A spin-1 Coulomb problem with Rashba coupling, in an in-plane Zeeman field

In effective atomic units, H = ½p² + 0.25(S_xp_y − S_yp_x) − ½S_x − 1/r, with spin-1 matrices S. Enclose E, the lowest level with even parity under x → −x combined with 2S_x² − 1, in the 2D continuum.

Bounds are rounded outwards (lower ones down, upper ones up), and each ε up to which W ≥ 0 is proved is rounded down. Gaps and percentages come from the printed numbers.

Without the attraction, H₀ has the lowest band ½p² − √((0.25p_y − 0.5)² + (0.25p_x)²). At its minimum the spin lies along the field, and the energy is E₀ = −0.25²/2 − 0.5 = −0.53125. Below, a label (m, spin) stands for its normalized projection on the mirror sector, so that m = 0 with +1 has the spinor (|+1⟩ + |−1⟩)/√2.

Absorbing the coupling into a matrix gauge field costs at most (0.0625 + 0.0625)/2, so the diamagnetic inequality gives E ≥ −2 − 0.0625 − 0.5 = −2.5625. Giving 0.44p² to the attraction puts its lowest level in this sector, n = 1/2, at −2/0.88. Then the band of H₀ − 0.44p² starts at −0.25²/0.24 − 0.5 = −73/96. Together, E ≥ −3.034. From above, the trial function e^(−λr) with n, m, spin = 1/2, 0, 0 has ⟨H⟩ = 0.5λ² − 2λ, and λ = 2 gives E ≤ −2.

To prove E ≥ ε, show that H − ε has no negative eigenvalue. For a share t of the kinetic energy, write H − ε = [t(p² + λ²)/2 − 1/r] + W. The bracket is diagonal in the Sturmians, which are Coulomb functions with the common exponent λ and ⟨1/r⟩ = 1. Its entries are tλn − 1, with n = radial nodes + |m| + ½, so only the first few are negative. If W ≥ 0, then W ≥ WP(PWP)⁻¹PW for any projector P (Aronszajn), and with P on a few Sturmians that leaves a finite matrix.

Now P takes all Sturmians with n ≤ N. The upper bound is Rayleigh–Ritz's in the same shells, with its own λ, and both are checked in interval arithmetic.
N | functions | λ | t | lower | upper | gap/binding | seconds, given λ
1/2 | 2 | 2 | 0.887 | −2.5512 | −2.500 | 0.025 | 0.01
3/2 | 7 | 2 | 0.88 | −2.544583 | −2.54414 | 2.2e-4 | 0.009
5/2 | 15 | 2 | 0.88 | −2.54451141 | −2.5445086 | 1.4e-6 | 0.01
9/2 | 40 | 2 | 0.88 | −2.54451084941 | −2.54451084912 | 1.4e-10 | 0.01
The binding energy obeys 2.01326084912 ≤ E₀ − E ≤ 2.01326084941, and relative gaps use its lower end. The earlier lower bounds fall short of the best upper one by 0.89% (diamagnetic inequality) and 24% (shared kinetic energy).

At N = 3/2 and λ = 2, a small t leaves more Sturmians with tλn < 1, and a large t makes W ≥ 0 fail sooner:
t | 1/(tλ) | W ≥ 0 is proved up to ε = | lower
0.09 | 5.56 | −0.715 | none found
0.2 | 2.50 | −0.940 | none found
0.5 | 1.00 | −1.563 | −2.54521
0.88 | 0.568 | −2.521 | −2.544583
0.93 | 0.538 | −2.807 | −2.807

The best Ritz function's moments (uncertified), with the first trial's in brackets, are ⟨1/r⟩ ≈ 4.00 (4.00), ⟨r⟩ ≈ 0.499 (0.500), ⟨S_xp_y − S_yp_x⟩ ≈ −0.356 (0) and ⟨S_x⟩ ≈ 0.996 (0). The weights of abs(m) = 0 and 1 are 0.9847 and 0.0153.

Other levels, bounded the same way:
sector | level | lower | upper | level − E ≥ | ≤
odd mirror parity | 1 | −2.0328 | −2.0327 | 0.5117 | 0.5119

Varying a factor on the coupling:
factor | E₀ | binding at least | at most
0.3 | −0.5028 | 2.0011 | 2.0012
0.7 | −0.5153 | 2.0064 | 2.0065
1 | −0.53125 | 2.0132 | 2.0133
1.4 | −0.56125 | 2.0260 | 2.0261